Replacing the long-range repulsion in a 10-dot piece of the square lattice by a short-range lower bound

The dots, with one orbital each, lie on a square grid:

 1   2   3   4   5
     6   7   8   9  10

The 12 nearest-neighbour bonds are 1–2–3–4–5, 6–7–8–9–10, 2–6, 3–7, 4–8 and 5–9. The Hamiltonian is H = −t Σ hᵢⱼ + U Σ nᵢ↑nᵢ↓ + Σ Vᵢⱼnᵢnⱼ, where hᵢⱼ = Σσ (c†ᵢσ cⱼσ + h.c.) hops along a bond. Here t = 1 and U = 6, so energies are in units of t. The last sum has each pair of dots once. At r spacings apart, Vᵢⱼ is 2/r rounded to 0.01.

E₀ is the lowest energy of this finite extended Hubbard model with three electrons. How much of the repulsion can a short-range model keep, while staying below it as an operator?

Bounds are rounded outwards (lower ones down, upper ones up), and the uniform repulsion W is rounded down. Errors come from the printed numbers.

Up to one-body terms the repulsion is ½Σᵢⱼ Vᵢⱼnᵢnⱼ, with Vᵢᵢ = U. Its rows for inequivalent dots are:
dot 1: 6.00, 2.00, 1.00, 0.67, 0.50, 1.41, 0.89, 0.63, 0.49, 0.39
dot 2: 2.00, 6.00, 2.00, 1.00, 0.67, 2.00, 1.41, 0.89, 0.63, 0.49
dot 3: 1.00, 2.00, 6.00, 2.00, 1.00, 1.41, 2.00, 1.41, 0.89, 0.63
dot 4: 0.67, 1.00, 2.00, 6.00, 2.00, 0.89, 1.41, 2.00, 1.41, 0.89
dot 5: 0.50, 0.67, 1.00, 2.00, 6.00, 0.63, 0.89, 1.41, 2.00, 1.41

Put xᵢ = nᵢ − ρᵢ, with ρ = (0.26, 0.43, 0.28, 0.28, 0.25, 0.25, 0.28, 0.28, 0.43, 0.26) rounded from the symmetry-averaged density of H's numerical ground state, so that Σxᵢ = 0; all eigenvalues below are on such neutral vectors. If V − W is positive semidefinite on them, dropping ½x·(V − W)x can only lower the energy. This is Onsager's argument, and it leaves the repulsion W and a one-body potential. The simpler model's ground state, tried in the full H, also gives an upper bound. A uniform on-site W can be as large as V's least eigenvalue, 3.117, whose charge pattern is (0.06, −0.30, 0.42, −0.42, 0.23, 0.23, −0.42, 0.42, −0.30, 0.06). With W = 3.11, the dropped term's mean in H's numerical ground state is spread over V's eigenvectors as follows.

eigenvalue v | ⟨x²⟩ along it | ½(v − 3.11)⟨x²⟩
3.117 | 0.2984 | 0.001
3.460 | 0.3403 | 0.060
3.691 | 0.2643 | 0.077
3.936 | 0.3132 | 0.129
4.396 | 0.2360 | 0.152
4.634 | 0.2555 | 0.195
5.217 | 0.2190 | 0.231
6.183 | 0.1505 | 0.231
8.527 | 0.0801 | 0.217

A small semidefinite program then chooses, for each of three ranges, a W that is positive semidefinite on neutral vectors and makes that mean nearly least, and V − W ⪰ 0 is checked exactly after rounding. The table has one entry of each symmetry class where some W isn't 0.

dot or pair | V | W on-site | W up to one bond | W up to two bonds
1 | 6.00 | 4.51 | 4.78 | 5.37
2 | 6.00 | 2.93 | 4.32 | 5.02
3 | 6.00 | 3.33 | 4.31 | 4.92
4 | 6.00 | 2.59 | 4.28 | 4.65
5 | 6.00 | 3.92 | 4.16 | 5.33
1–2 | 2.00 | 0 | 0.72 | 1.27
2–3 | 2.00 | 0 | 0.59 | 1.08
2–6 | 2.00 | 0 | 0.40 | 1.23
3–4 | 2.00 | 0 | 0.68 | 0.88
3–7 | 2.00 | 0 | 0.48 | 0.83
4–5 | 2.00 | 0 | 0.70 | 1.03
1–3 | 1.00 | 0 | 0 | 0.32
1–6 | 1.41 | 0 | 0 | 0.83
2–4 | 1.00 | 0 | 0 | 0.11
2–7 | 1.41 | 0 | 0 | 0.29
3–5 | 1.00 | 0 | 0 | 0.18
3–6 | 1.41 | 0 | 0 | 0.58
3–8 | 1.41 | 0 | 0 | 0.36
4–7 | 1.41 | 0 | 0 | 0.28

Each interacting model's energy is certified by Cholesky factorization in every spin sector, in about 0.05 s. The best determinant found gives −2.944, which is 0.296 above the last row's upper bound. Errors are measured from that bound, as shares of this correlation energy.

W | largest eigenvalue of V − W | dropped term's mean in H's state | Σ⟨nᵢ↑nᵢ↓⟩ in the simpler model | E₀ ≥ | E₀ ≤ | lower bound's error
none (Hartree) | 8.53 | 4.647 | 0.19 | −8.286 | −2.618 | 1705%
uniform on-site | 5.42 | 1.293 | 0.08 | −4.626 | −3.127 | 468%
on-site | 5.01 | 0.973 | 0.08 | −4.314 | −3.112 | 363%
up to one bond | 3.15 | 0.347 | 0.06 | −3.609 | −3.216 | 125%
up to two bonds | 0.77 | 0.097 | 0.05 | −3.340 | −3.239 | 34%
all of V | 0.00 | 0.000 | 0.05 | −3.241 | −3.240 | –

Cutting V off in the fluctuations x, while keeping the one-body potential, isn't safe. Taking U alone or U and the bonds' Vᵢⱼ as W leaves least eigenvalues of −2.88 and −2.32 in V − W, and gives energies of about −1.473 and −2.865, both above E₀.